Delsarte–Yudin bounds for 33 particles on the sphere S³ with the Riesz repulsion 1/r⁴

N = 33 classical particles lie on the unit sphere in ℝ⁴, and r is the chord between two. The energy E sums 1/r⁴ over all 528 pairs, and E₀ is its minimum.

Bounds are rounded outwards (lower ones down, upper ones up). Gaps come from the printed bounds, and shares of the gap are rounded so that they add up.

With t = x·y = 1 − r²/2, a pair has f(t) = 1/(2 − 2t)². The zonal polynomials of S³ are P₁ = t, P₂ = (4t² − 1)/3, P₃ = 2t³ − t, P₄ = (16t⁴ − 12t² + 1)/5, P₅ = (16t⁵ − 16t³ + 3t)/3, P₆ = (64t⁶ − 80t⁴ + 24t² − 1)/7, P₇ = 16t⁷ − 24t⁵ + 10t³ − t, … By the addition theorem, each structure factor S_k = 1 + (2/33) Σ_pairs P_k(t) is a sum of squares. For h = Σ c_k P_k,
E = 544.5 c₀ − 16.5 h(1) + Σ_pairs (f − h) + 16.5 Σ_(k≥1) c_k S_k,
so E₀ ≥ 544.5 c₀ − 16.5 h(1) if h ≤ f and c₁, c₂, … ≥ 0.

Where should h touch f? The uniform moments are ⟨t^j⟩ = 0, 1/4, 0, 1/8, 0, 5/64, 0, … If S₁ to S_m vanished, a particle's 32 partners would have Σ t^j = 33⟨t^j⟩ − 1 = −1, 29/4, −1, 25/8, −1, 101/64, −1, … up to j = m. Rule m, the Gauss or Radau quadrature for these sums, puts w partners at each root t of a polynomial. As f's derivatives are nonnegative, its Hermite interpolant there is an h ≤ f. Each has c_k ≥ 0, and proves E₀ ≥ 16.5 Σ w f. The last column is the rule's own 1 + Σ w P_(m+1)(t), which no real configuration can make negative. All entries are calculated from the unrounded t and w.
m | polynomial | t (w) | f(t) | lower bound | S_(m+1)
1 | 32t + 1 | −1/32 (32) | 0.2351 | 124 | −9.6
2 | (t + 1)(124t − 25) | −1 (6.2), 0.202 (25.8) | 0.06250, 0.3922 | 173 | −10
3 | 112t² + 12t − 25 | −0.529 (15.25), 0.422 (16.75) | 0.1069, 0.7481 | 233.6 | −4.5
4 | (t + 1)(150t² − 26t − 25) | −1 (2.08), −0.331 (16.78), 0.504 (13.14) | 0.06250, 0.1412, 1.016 | 261.6 | −3.8
5 | 38t³ + 12t² − 15t − 2 | −0.749 (6.67), −0.126 (14.85), 0.559 (10.48) | 0.08173, 0.1973, 1.285 | 279.63 | −0.74
6 | (t + 1)(208t³ + 42t² − 78t − 7) | −1 (0.52), −0.680 (7.31), −0.087 (14.06), 0.566 (10.11) | 0.06250, 0.08854, 0.2114, 1.326 | 281.59 | 2.8
At m = 7, 48t⁴ + 160t³ + 24t² − 60t − 7 has a root outside (−1, 1). Rule 6 has S₈ = 4.5, S₉ = −1.9, S₁₀ = 0.068, S₁₁ = 1.0, S₁₂ = 1.3.

For an explicit h of degree 6, round the nodes to −1, −0.7, −0.7, −0.1, −0.1, 0.55, 0.55 (doubled where h is tangent). Calculated unrounded and shown to 5 decimals, f's divided differences are
order 0: 0.0625, 0.08651, 0.08651, 0.20661, 0.20661, 1.23457, 1.23457
order 1: 0.08002, 0.10177, 0.20018, 0.37566, 1.58147, 5.48697
order 2: 0.07251, 0.16401, 0.29247, 1.8551, 6.00846
order 3: 0.10167, 0.21409, 1.25011, 6.38978
order 4: 0.12492, 0.82881, 4.11174
order 5: 0.45412, 2.62635
order 6: 1.40143
h = 0.0625 + 0.08002(t + 1) + 0.07251(t + 1)(t + 0.7) + 0.10167(t + 1)(t + 0.7)² + 0.12492(t + 1)(t + 0.7)²(t + 0.1) + 0.45412(t + 1)(t + 0.7)²(t + 0.1)² + 1.40143(t + 1)(t + 0.7)²(t + 0.1)²(t − 0.55)
= 0.24766 + 0.4501t + 0.46395t² + 0.91038t³ + 2.637t⁴ + 3.32706t⁵ + 1.40143t⁶
= 0.80276 + 1.945 P₁ + 2.42251 P₂ + 2.11872 P₃ + 1.3715 P₄ + 0.62382 P₅ + 0.15328 P₆.
Here f − h = (t + 1)(t + 0.7)²(t + 0.1)²(t − 0.55)² f⁽⁷⁾(ξ)/5040 ≥ 0, h(1) = 9.43759 and E₀ ≥ 281.3.

Rule 6 violates S₉ ≥ 0. Linear programs go further, with h ≤ f proved in interval arithmetic.
degree | k > 6 held at S_k ≈ 0 | nearest shells t (w) with w ≥ 0.01, uncertified | lower bound | next S_k ≤ −0.002 (k ≤ 22) | seconds
9 | 9 | −0.606 (6.24), −0.074 (13.51), 0.567 (10.03) | 281.88 | S₁₀ = −1.6 | 0.07
10 | 9, 10 | −0.404 (4.99), −0.041 (11.74), 0.569 (9.91) | 282.25 | S₁₁ = −0.56 | 0.07
11 | 9, 10, 11 | −0.32 (5.61), −0.022 (10.39), 0.57 (9.86) | 282.37 | S₁₇ = −0.24 | 0.07
17 | 9, 10, 11, 17 | −0.314 (5.61), −0.021 (10.3), 0.57 (9.86) | 282.37 | – | 0.1

The best of 1000 numerical descents has, numerically, 5 kinds of site (12 + 8 + 6 + 6 + 1), with t from −0.908 to 0.611. Its verified energy gives 282.37 ≤ E₀ ≤ 285.77. Relative to the upper bound, the gap is 57% at degree 1, 39% at 2, 18% at 3, 8.5% at 4, 2.1% at 5, 1.5% at 6, 1.4% at 9, 1.2% at 10, 1.2% at 11 and 1.2% at 17.

Of the remaining gap of 3.40, Σ (f − h) supplies 45.3% (all shares are uncertified, and from unrounded values). Here the trial's pairs are assigned to the relaxed optimum's nearest shell in t:
r | partners, relaxed | partners, trial | share of gap
0.928 | 9.86 | 9.58 | 35.0%
1.429 | 10.3 | 10 | 9.9%
1.621 | 5.61 | 6.79 | 0.4%
1.845 | 3.79 | 1.45 | under 0.1%
1.886 | 1.83 | 3.64 | under 0.1%
1.961 | 0.60 | 0.55 | under 0.1%
The S_k supply 54.7%, with 5.0% from those that the next table leaves out. Forbidding P_k at degree 17 adds the last column to the relative gap. A 0 means zero within the solvers' tolerance.
k | c_k | relaxed S_k | trial S_k | share of gap | loss
1 | 2.01 | 0 | 1.6×10⁻⁵ | under 0.1% | 81%
2 | 2.54 | 0 | 0.00015 | 0.2% | 50%
4 | 1.51 | 0 | 0.017 | 12.5% | 16%
5 | 0.717 | 0 | 0.012 | 4.2% | 6.3%
6 | 0.195 | 0 | 0.14 | 13.4% | 0.22%
7 | 0 | 3.3 | 3.5 | 0% | 0
8 | 0 | 2.7 | 1.8 | 0% | 0
9 | 0.0381 | 0 | 0.13 | 2.4% | 0.16%
10 | 0.0377 | 0 | 0.92 | 17.0% | 0.17%

No slack term can exceed the gap, so a ground state has every r ≥ 0.59 (by interval bounds on the last f − h; the trial's least is 0.882) and S₁ ≤ 3.40/(16.5c₁) ≤ 0.11, or |Σx| ≤ 2.0.